The Jordan–Wigner solution of the XY model on an open chain of four sites

Each site has a spin ½ with Pauli matrices X, Y, Z, and a string is a product of these. Enclose the lowest eigenvalue E₀ of
  (a) H = −2X₁X₂ − X₂X₃ − X₃X₄ − 3Y₁Y₂ − Y₂Y₃ − Y₃Y₄
  (b) H = −3X₁X₂ − 2X₂X₃ − 3X₃X₄ + 2Y₁Y₂ − Y₂Y₃ + 2Y₃Y₄
  (c) H = −2X₁X₂ − 2X₂X₃ − 2X₃X₄ − 3Y₁Y₂ − 3Y₂Y₃ − 3Y₃Y₄

Bounds, including intermediate ones, are rounded outwards (lower ones down, upper ones up). Percentages come from the rounded numbers as printed.

(a) Let aⱼ = Z₁⋯Zⱼ₋₁Xⱼ and bⱼ = Z₁⋯Zⱼ₋₁Yⱼ, which all anticommute and square to 1. Then X₁X₂ = ia₂b₁, X₂X₃ = ia₃b₂, X₃X₄ = ia₄b₃, Y₁Y₂ = ia₁b₂, Y₂Y₃ = ia₂b₃, Y₃Y₄ = ia₃b₄. So H = Σ Mⱼₖ iaⱼbₖ. Rotating the a's and the b's separately makes M diagonal, so the levels are Σ ±ε over its singular values ε.

Here M = [[0, −3, 0, 0], [−2, 0, −1, 0], [0, −1, 0, −1], [0, 0, −1, 0]] and MMᵀ = [[9, 0, 3, 0], [0, 5, 0, 1], [3, 0, 2, 0], [0, 1, 0, 1]], with characteristic polynomial x⁴ − 17x³ + 79x² − 98x + 36 = (x² − 6x + 4)(x² − 11x + 9). Its roots x = ε² give
  ε² = 3 − √5, so 0.874 < ε < 0.875
  ε² = 3 + √5, so 2.288 < ε < 2.289
  ε² = 11/2 − √85/2, so 0.943 < ε < 0.944
  ε² = 11/2 + √85/2, so 3.179 < ε < 3.18
The lowest level is at least −0.875 − 0.944 − 2.289 − 3.18 = −7.288 and at most −7.284.

So −7.288 ≤ E₀ ≤ −7.284, and the gap 2ε to the next level is at least 1.748. The term-by-term bound, −9, is 23% deeper than this lower bound.

(b) Here M = [[0, 2, 0, 0], [−3, 0, −1, 0], [0, −2, 0, 2], [0, 0, −3, 0]] and MMᵀ = [[4, 0, −4, 0], [0, 10, 0, 3], [−4, 0, 8, 0], [0, 3, 0, 9]], with characteristic polynomial x⁴ − 31x³ + 325x² − 1276x + 1296 = (x² − 12x + 16)(x² − 19x + 81). Its roots x = ε² give
  ε² = 6 − 2√5, so 1.236 < ε < 1.237
  ε² = 6 + 2√5, so 3.236 < ε < 3.237
  ε² = 19/2 − √37/2, so 2.541 < ε < 2.542
  ε² = 19/2 + √37/2, so 3.541 < ε < 3.542
The lowest level is at least −1.237 − 2.542 − 3.237 − 3.542 = −10.558 and at most −10.554.

So −10.558 ≤ E₀ ≤ −10.554, and the gap 2ε to the next level is at least 2.472. The term-by-term bound, −13, is 23% deeper than this lower bound.

(c) Here M = [[0, −3, 0, 0], [−2, 0, −3, 0], [0, −2, 0, −3], [0, 0, −2, 0]] and MMᵀ = [[9, 0, 6, 0], [0, 13, 0, 6], [6, 0, 13, 0], [0, 6, 0, 4]], with characteristic polynomial x⁴ − 39x³ + 471x² − 1729x + 1296 = (x − 16)(x − 1)(x² − 22x + 81). Its roots x = ε² give
  ε² = 16, so ε = 4
  ε² = 1, so ε = 1
  ε² = 11 − 2√10, so 2.162 < ε < 2.163
  ε² = 11 + 2√10, so 4.162 < ε < 4.163
The lowest level is at least −1 − 2.163 − 4 − 4.163 = −11.326 and at most −11.324.

So −11.326 ≤ E₀ ≤ −11.324, and the gap 2ε to the next level is at least 2. The term-by-term bound, −15, is 32% deeper than this lower bound.